6 + 5 + 2 unequal charges on the sphere S³ with the Coulomb repulsion 1/r

13 classical particles lie on the unit sphere in ℝ⁴: 6 of kind A with charge q = 1, 5 of kind B with charge q = 4 and 2 of kind C with charge q = 6. A pair at chord distance r has the energy qq′ times 1/r. Enclose the lowest total energy E₀.

Bounds are rounded outwards (lower ones down, upper ones up). Unless stated otherwise, gaps come from the printed bounds.

With t = x·y = 1 − r²/2, two unit charges have f(t) = 1/(2 − 2t)^(1/2). The zonal polynomials of S³ are P₁ = t, P₂ = (4t² − 1)/3, P₃ = 2t³ − t, P₄ = (16t⁴ − 12t² + 1)/5, … By the addition theorem, Σ_ij z_i z_j P_k(t_ij) ≥ 0 for any weights z.

First take z = q. Then any h = Σ c_k P_k ≤ f with c₁, c₂, … ≥ 0 gives E₀ ≥ [1444c₀ − 158h(1)]/2, as Σq = 38 and Σq² = 158. That is the Delsarte–Yudin problem for M = 722/79 ≈ 9.139 equal particles. If their low multipoles vanished, a particle's partners would have Σ t^j = M⟨t^j⟩ − 1, with the uniform average ⟨t^j⟩, that is −1, 1.2848, −1, 0.1424, … The best h of degree m touches f at the nodes t of their Gauss or Radau rule, with weights w, and proves 79 Σ w f. The table uses the unrounded t and w.
m | t (w) | f(t) | lower bound
1 | −0.123 (8.14) | 0.6673 | 429.0
2 | −1 (1.27), 0.040 (6.87) | 0.5000, 0.7216 | 441.71
3 | −0.810 (1.89), 0.085 (6.25) | 0.5256, 0.7392 | 443.41

A single h touches f at the same t for all pairs, whatever their charges. Instead give pairs of the kinds a and b their own h_ab = c_ab + Σ G_k[a, b] P_k ≤ f. If the matrices G_k are positive semidefinite, each multipole term T_k = ½ Σ_ij q_i q_j G_k[a_i, a_j] P_k(t_ij) is nonnegative, and E is a constant plus Σ_pairs qq′(f − h_ab) + Σ T_k. A certificate of degree 3, checked in interval arithmetic, is
h_AA = 0.78478 + 0.532 P₁ + 0.3608 P₂ + 0.2323 P₃
h_AB = 0.78356 + 0.4635 P₁ + 0.2536 P₂ + 0.0971 P₃
h_AC = 0.77445 + 0.4275 P₁ + 0.2057 P₂ + 0.0648 P₃
h_BB = 0.76598 + 0.4039 P₁ + 0.1783 P₂ + 0.0406 P₃
h_BC = 0.75499 + 0.3725 P₁ + 0.1446 P₂ + 0.0271 P₃
h_CC = 0.7437 + 0.3436 P₁ + 0.1173 P₂ + 0.0181 P₃
The G_k pass an exact positivity test, with determinants 2.1×10⁻⁹, 3.5×10⁻¹⁰, 2.6×10⁻¹¹. The constant is qq′c_ab for each pair, less ½q² Σ_k G_k[a, a] for each particle:
E₀ ≥ 15 × 0.78478 + 120 × 0.78356 + 72 × 0.77445 + 160 × 0.76598 + 240 × 0.75499 + 36 × 0.7437 − 3 × 1.1251 − 40 × 0.6228 − 36 × 0.479 = 446.5556.

Semidefinite programs give the best certificates. The middle columns are the dual optimum's nearest shell with at least 0.05 partners, as t (partners), and are uncertified.
degree | A around A | A around B | A around C | B around B | B around C | C around C | lower bound | seconds
1 | 0.056 (5) | −0.026 (6) | −0.085 (6) | −0.115 (4) | −0.179 (5) | −0.247 (1) | 429.7 | 0.07
2 | 0.331 (4.36) | 0.2 (5.47) | 0.104 (3.54) | 0.046 (3.01) | −0.066 (4.77) | −0.19 (1) | 443.15 | 0.1
3 | 0.592 (3.26) | 0.35 (2.7) | 0.168 (5.67) | 0.095 (3.66) | −0.073 (4.01) | −0.228 (1) | 446.578 | 0.1
4 | 0.608 (2.23) | 0.343 (3.31) | 0.214 (4.9) | 0.081 (3) | −0.065 (5) | −0.191 (0.22) | 446.743 | 0.2
7 | 0.604 (1.34) | 0.353 (3.66) | 0.237 (4.69) | 0.07 (3.36) | −0.054 (3.88) | −0.174 (1) | 446.909 | 0.4
14 | 0.604 (1.34) | 0.353 (3.66) | 0.237 (4.69) | 0.07 (3.36) | −0.054 (3.88) | −0.174 (1) | 446.909 | 0.8

The best of 800 numerical descents has its nearest pairs in these ranges (up to four in a row).
pairs | t (partners) | energy of all such pairs
A around A | 0.69 to 0.63 (1.67), 0.28 (0.67), −0.27 to −0.33 (1.33), −0.6 (0.67) | 12.3327
A around B | 0.44 to 0.33 (3.2), 0.2 (0.4), −0.34 (0.4), −0.45 to −0.51 (1.2) | 90.9067
A around C | 0.26 to 0.22 (3), 0.11 (1), −0.57 (1), −0.84 (1) | 51.1998
B around B | 0.16 (0.4), 0.1 to 0.06 (2), −0.01 (0.8), −0.67 (0.4) | 110.2435
B around C | 0.03 to −0.04 (3.5), −0.11 (0.5), −0.74 (0.5), −0.94 (0.5) | 159.1222
C around C | −0.18 (1) | 23.4197
So 446.909 ≤ E₀ ≤ 447.225. Relative to the correlation energy (the 98.57 saved over random positions), the gap is 3.9% with a single h of degree 3, and with matrices 18% at degree 1, 4.1% at 2, 0.66% at 3, 0.49% at 4, 0.32% at 7 and 0.32% at 14.

From unrounded values, the last gap comes from T₆ (17%), T₄ (16%), f − h on AB pairs (14%), T₅ (12%) and other terms, each no larger (41% in all). In the degree-14 certificate, the top eigenvectors of G₁, G₂, …, times the charges, weight a C 4.67, 3.09, 1.23, −0.48, −1.46 times as much as an A, against the charge ratio 6.